Ground-state phase diagram of the 3-state Potts model on the pyrochlore lattice

The infinite pyrochlore lattice has sites (0,0,0), (1,1,0), (1,0,1), (0,1,1), repeated with periods (2,2,0), (2,0,2) and (0,2,2), with metric R² = x² + y² + z². Each site has one of 3 colours s, and H = Σ J δ(sᵢ, sⱼ), counting each pair once, with couplings labelled by symmetry class.

class | R² | example | pairs per site
1 | 2 | (0,0,0) to (1,1,0) | 3
3′ | 8 | (0,0,0) to (2,2,0), a site at its midpoint | 3

Bound the ground-state energy per site, E₀, for all real J₁ and J₃′.

With spatial averages P = ⟨δ(sᵢ, sⱼ)⟩, the energy per site is E = 3J₁P₁ + 3J₃′P₃′. An inequality that holds in every state of a small cluster can be averaged over all the cluster's symmetry images. That makes it a linear constraint on these moments in any configuration, periodic or not. Below, a, b, c, … are the values on a cluster's sites, in order, and brackets give the classes of their pairs.

On the straight row a (0,0,0), b (1,1,0), c (2,2,0) [ab, bc in class 1; ac in 3′], weights 1, −1, 1 give ⟨Σ N²⟩ = 3 − 4P₁ + 2P₃′ ≥ 1, or L₁ = 1 − 2P₁ + P₃′ ≥ 0. Here N is the total weight of the sites of one colour, and 3 integers with a given sum have the least Σ N² when as equal as possible.
On the regular tetrahedron a (0,0,0), b (1,1,0), c (1,0,1), d (0,1,1) [all pairs in class 1], unit weights give ⟨Σ N²⟩ = 4 + 12P₁ ≥ 4+1+1, or L₂ = −1 + 6P₁ ≥ 0.

These, with the obvious P₃′ ≥ 0 and 1 − P₃′ ≥ 0, enclose a polygon with 4 vertices. As E is linear, its least value at a vertex bounds E₀ from below.

vertex | k with Lₖ = 0 | P₁ | P₃′ | E
I | 1 | 1 | 1 | 3J₁ + 3J₃′
II | 2 | 1/6 | 1 | (J₁ + 6J₃′)/2
III | 1 | 1/2 | 0 | 3J₁/2
IV | 2 | 1/6 | 0 | J₁/2

Periodic structures realize these:
I: colour 1 everywhere.
II: colour 1 at (1,1,0); colour 2 at (1,0,1); otherwise colour 3, with periods (2,2,0), (2,0,2), (0,2,2) (4-site cell).
III: colour 1 at (0,0,0), (1,1,0), (1,0,1), (0,1,1); colour 2 at (−2,2,0), (−1,3,0), (3,2,1), (2,3,1), (0,−2,2), (−2,0,2), (3,1,2), (1,3,2), (0,−1,3), (−1,0,3), (2,1,3), (1,2,3); otherwise colour 3, with periods (4,4,0), (4,0,4), (0,4,4) (32-site cell).

No structure was found for IV, so the bounds do not meet everywhere. At J₁ = 1, J₃′ = 1, for example, IV and III give 1/2 ≤ E₀ ≤ 3/2, a gap of 22% of the range of the realized vertices' energies, 3/2 to 6. A structure found away from the vertices narrows this gap. A realized vertex is a ground state wherever no adjacent vertex (in brackets) is lower:
I: J₁ ≤ 0 (II), J₁ + 2J₃′ ≤ 0 (III).
II: J₁ ≥ 0 (I), J₃′ ≤ 0 (IV).
III: J₁ + 2J₃′ ≥ 0 (I), J₁ ≤ 0 (IV).

The last table starts from the box in which each moment has its own range, and admits the Lₖ by cluster size. It counts the region's vertices and those that a structure realizes. The searches whose results were kept took 0.4 s.

inequalities | vertices | realized | relative area
none | 4 | 1 | 1.71
up to 3 sites | 4 | 2 | 1.29
up to 4 sites | 4 | 3 | 1.00